Quenched free energy of a disordered gas of trimers on a chain

Rods cover three consecutive sites of an infinite chain without overlapping. A step adds a site, with weight u if a rod starts there or v if it is empty. Steps are independently of type A with u = 4 or B with u = 2, with probabilities 4/5 and 1/5, and v = 1 throughout. Bound γ = lim ⟨ln Z⟩/N = −βf per step.

Bounds are rounded outwards (lower ones down, upper ones up), and the gaps between them come from the printed numbers.

The state is how many further sites are already covered, 0, 1 or 2. From the old state (row) to the new (column), the transfer matrices are A = [1 0 4; 1 0 0; 0 1 0] and B = [1 0 2; 1 0 0; 0 1 0].

By Jensen, averaging Z itself bounds γ from above: (4/5)A + (1/5)B = [5 0 18; 5 0 0; 0 5 0]/5 has the characteristic polynomial 5λ³ − 5λ² − 18 and top eigenvalue 1.9483, so γ ≤ 0.6670. Multiplying each type's matrix by some c > 0 only adds ⟨ln c⟩ to γ, but can improve this annealed bound (Morita). Annealing shifts the types' frequencies to 0.822 and 0.178, and c = (6, 7) counters that. It gives [31 0 110; 31 0 0; 0 31 0]/5, with eigenvalue 12.0369, and subtracting (4/5) ln 6 + (1/5) ln 7 leaves γ ≤ 0.6654. Such weights on runs of 2, 3 and 4 steps give 0.665370, 0.665364 and 0.665358. From below, ln Z is convex in the entries' logarithms, so each entry may be replaced by its geometric mean: [1 0 3.4822; 1 0 0; 0 1 0] has eigenvalue 1.93246, and γ ≥ 0.6587.

End the product of matrices with the column e = (4, 2, 1), which doesn't change γ. A step M after the k steps W multiplies Z by a weighted mean of the ratios of WMe's components to We's, whatever came earlier. So the mean logarithms of the least and greatest ratio bound γ.
k = 0: Ae = (8, 4, 2): 2; Be = (6, 4, 2): 3/2 to 2. So (4/5) ln 2 + (1/5) ln(3/2) ≤ γ ≤ ln 2, or 0.635 ≤ γ ≤ 0.694.
k = 1: AAe = (16, 8, 4): 2; ABe = (14, 6, 4): 3/2 to 2; BAe = (12, 8, 4): 2; BBe = (10, 6, 4): 3/2 to 2. So (4/5) ln 2 + (1/5) ln(3/2) ≤ γ ≤ ln 2, or 0.635 ≤ γ ≤ 0.694.
k = 2: AAAe = (32, 16, 8): 2; AABe = (30, 14, 6): 3/2 to 15/8; ABAe = (28, 12, 8): 2; ABBe = (26, 10, 6): 3/2 to 13/7; BAAe = (24, 16, 8): 2; BABe = (22, 14, 6): 3/2 to 11/6; BBAe = (20, 12, 8): 2; BBBe = (18, 10, 6): 3/2 to 9/5. So 0.635 ≤ γ ≤ 0.679.
k = 3: AAAAe = (64, 32, 16): 2; AAABe = (54, 30, 14): 27/16 to 15/8; AABAe = (60, 28, 12): 2; AABBe = (50, 26, 10): 5/3 to 13/7; ABAAe = (56, 24, 16): 2; ABABe = (46, 22, 14): 23/14 to 11/6; ABBAe = (52, 20, 12): 2; ABBBe = (42, 18, 10): 21/13 to 9/5; BAAAe = (48, 32, 16): 2; BAABe = (42, 30, 14): 7/4 to 15/8; BABAe = (44, 28, 12): 2; BABBe = (38, 26, 10): 5/3 to 13/7; BBAAe = (40, 24, 16): 2; BBABe = (34, 22, 14): 17/10 to 11/6; BBBAe = (36, 20, 12): 2; BBBBe = (30, 18, 10): 5/3 to 9/5. So 0.658 ≤ γ ≤ 0.679.

Gaps are relative to the plain annealed bound's excess over the last row's midpoint, 0.0017.
k | sequences | γ ≥ | γ ≤ | gap | time
3 | 16 | 0.658 | 0.679 | 1235% | <0.01 s
4 | 32 | 0.658 | 0.679 | 1235% | <0.01 s
5 | 64 | 0.658 | 0.671 | 765% | <0.01 s
6 | 128 | 0.6616 | 0.6701 | 500% | <0.01 s
7 | 256 | 0.6632 | 0.6701 | 406% | <0.01 s
8 | 512 | 0.6632 | 0.6667 | 206% | <0.01 s
10 | 2,048 | 0.6645 | 0.6667 | 129% | 0.01 s
12 | 8,192 | 0.6645 | 0.6657 | 71% | 0.04 s
14 | 32,768 | 0.66512 | 0.66564 | 31% | 0.2 s
16 | 131,072 | 0.66528 | 0.66548 | 12% | 0.7 s
18 | 524,288 | 0.665297 | 0.665395 | 5.8% | 2 s

The periodic chain AABAA = [11 20 36; 7 4 20; 3 4 4] grows at 0.6646 per step, below γ. Long pure stretches, with eigenvalues 2 and 1.6956, give 0.6601, below γ.